Whole electrons as constraints: PbH as its bond stretches, (5e, 5o)

The bond length is set to r = 1.86, 3.7, 4.7 and 6 Å. At each point H is the Coulomb Hamiltonian of 5 electrons in the 5 active orbitals of a ²B₂ CASSCF/def2-SVP (core potential on Pb) solution, with 9 inner orbitals (4 a₁, 1 a₂, 2 b₁, 2 b₂) kept full. This finite model is defined by its integrals in double precision, and its lower bounds say nothing about the continuum.

The active orbitals are rotated to diagonalize their Löwdin population on one side of the bond, A (Pb), assigned to A if that exceeds ½, and made natural within each side. At 6 Å, A has orbitals 1, 2, 3 and 4 of these (C2v labels):
1 (a₁): Pb 6sσ
2 (b₂): Pb 6pπ
3 (a₁): Pb 6pσ
4 (b₁): Pb 6pπ
5 (a₁): H 1sσ

E(r) is H's lowest doublet eigenvalue, in millihartree (mEh) from −192.412 hartree, and the stretching energy is E(6 Å) − E(1.86 Å). Do the density-matrix lower bounds share out fractions of an electron, and what does it buy to forbid that?

Energy bounds are rounded outwards (lower ones down, upper ones up). The gaps and percentages that follow come from the printed numbers, and are rounded up where marked ≤.

⟨H⟩ is linear in the one- and two-electron density matrices (the moments), so its minimum under conditions that every state obeys is a lower bound, here certified in interval arithmetic. The minimizing moments are called the optimum. With annihilators a, occupations n = a†a and their total N, ⟨B†B⟩ ≥ 0 for any linear combination B of monomials aa (D), a†a† (Q) or a†a (G). For aaa (T1) or a†aa (T2), the three-electron terms cancel in ⟨B†B + BB†⟩ ≥ 0. With S_z = S = 1/2, the sum rules are ⟨X(N↑ − 3)⟩ = ⟨X(N↓ − 2)⟩ = ⟨XS₊⟩ = 0 for X = 1 or a†a.

A count K, meaning a sum of occupations with integer coefficients, has integer eigenvalues, so ⟨(K − j)(K − j − 1)⟩ ≥ 0 for every whole j. This cut is linear in the moments. It says that if ⟨K⟩ has the fractional part f, then K's variance is at least f(1 − f), where G only asks for 0.

Full CI gives a numerically exact trial state Ψ, and a stretching energy of 73.182 mEh. Each lower bound below is followed by its gap to the trial energy, as a share of that. N_A counts the active electrons on A, and is listed by its mean and variance (rounded and uncertified).
r | E ≤ | N_A in Ψ | E ≥ by DQG | its N_A | E ≥ by DQG+T1+T2 | its N_A
1.86 Å | −0.140 | 3.908, 0.362 | −0.718 (0.79%) | 3.908, 0.361 | −0.141 (≤ 0.0014%) | 3.908, 0.362
3.7 Å | 68.882 | 3.978, 0.040 | 67.772 (1.5%) | 3.978, 0.040 | 68.881 (≤ 0.0014%) | 3.978, 0.040
4.7 Å | 72.684 | 3.998, 0.004 | 71.631 (1.4%) | 3.998, 0.004 | 72.683 (≤ 0.0014%) | 3.998, 0.004
6 Å | 73.042 | 4.000, 0.000 | 72.013 (1.4%) | 4.000, 0.000 | 73.041 (≤ 0.0014%) | 4.000, 0.000
At 6 Å neither optimum clearly breaks the cut for N_A, but other counts can still be too sharp.

At 6 Å, Ψ has the leading weights |21101⟩ 0.988, |01121⟩ 0.011 (digits are occupations), and the mean occupations 1.98, 1.00, 1.00, 0.02, 1.00. The DQG optimum has 1.97, 1.00, 1.00, 0.03, 1.00. A search over coefficients 0 and ±1 now adds, at first one at a time, cuts that are violated by over 0.001 (n with no arrow counts both spins). Each line describes the optimum under the cuts above it, only the first few are shown, and a sum marked ≈ was taken before rounding. From DQG, each line's cut is the best of up to six tried.

From DQG, where E ≥ 72.013:
K = n₁↓ + n₂↑ + n₃↑ + n₄↑ − n₁↑ − n₄↓ has the mean 1.675 and the variance 0.196, below 0.675×0.325 = 0.219 (in Ψ, 1.667 and 0.222). Imposing ⟨(K − 1)(K − 2)⟩ ≥ 0 gives E ≥ 72.303, with 28% of the gap closed.
K = n₁↑ + n₃ + n₅ − n₂ has the mean 1.9870 and the variance 0.0098, below 0.9870×0.0130 = 0.0128 (in Ψ, 1.9886 and 0.0113). Imposing ⟨(K − 1)(K − 2)⟩ ≥ 0 gains next to nothing.

At 3.7 Å, the orbitals are 1 [Pb 6sσ, a₁], 2 [Pb 6pπ, b₂], 3 [Pb 6pσ, a₁], 4 [Pb 6pπ, b₁] and 5 [H 1sσ, a₁], with the first 4 on A. Ψ has the leading weights |21101⟩ 0.948, |21002⟩ 0.030, |01121⟩ 0.011, |21200⟩ 0.0091, and the mean occupations 1.98, 1.00, 0.98, 0.02, 1.02. The DQG optimum has 1.97, 1.00, 0.98, 0.03, 1.02.

From DQG, where E ≥ 67.772:
K = n₁↓ + n₄↑ + n₅↓ − n₁↑ − n₄↓ has the mean 0.986 + 0.014 + 0.672 − 0.986 − 0.013 ≈ 0.672 and, from its terms' variances and covariances, the variance 0.014 + 0.014 + 0.221 + 0.014 + 0.013 + 2(−0.014 + 0.001 − 0.013 + 0.013 − 0.007 + 0.013 − 0.013 − 0.007 + 0.001 − 0.013) ≈ 0.199, below 0.672×0.328 = 0.220 (in Ψ, 0.662 and 0.224). Imposing ⟨K(K − 1)⟩ ≥ 0 gives E ≥ 67.979, with 19% of the gap closed.
K = n₁↓ + n₂↑ + n₄↑ − n₁↑ − n₄↓ has the mean 0.9013 and the variance 0.0855, below 0.9013×0.0987 = 0.0890 (in Ψ, 0.9011 and 0.0899). Imposing ⟨K(K − 1)⟩ ≥ 0 gains next to nothing.

The lower bounds after up to 16 such cuts each (at most 12 a round), with the share of each gap that the cut for N_A alone closes, and that all of them close (– if the search found none violated by over 0.001 at the start, or there was no gap):
r | DQG and cuts | N_A alone | all cuts | DQG+T1+T2 and cuts | N_A alone | all cuts
1.86 Å | −0.718 (0.79%) | – | – | −0.141 (≤ 0.0014%) | – | –
3.7 Å | 67.980 (1.2%) | – | 19% | 68.881 (≤ 0.0014%) | – | –
4.7 Å | 71.914 (1.1%) | – | 27% | 72.683 (≤ 0.0014%) | – | –
6 Å | 72.303 (1.0%) | – | 28% | 73.041 (≤ 0.0014%) | – | –

At 6 Å, DQG with cuts (3.9 s, the whole search included) is still looser than DQG+T1+T2 without (1.1 s). In this orbital space the stretching energy is at least 72.013 − (−0.140) = 72.153 mEh by DQG, and at least 73.041 − (−0.140) = 73.181 by DQG+T1+T2.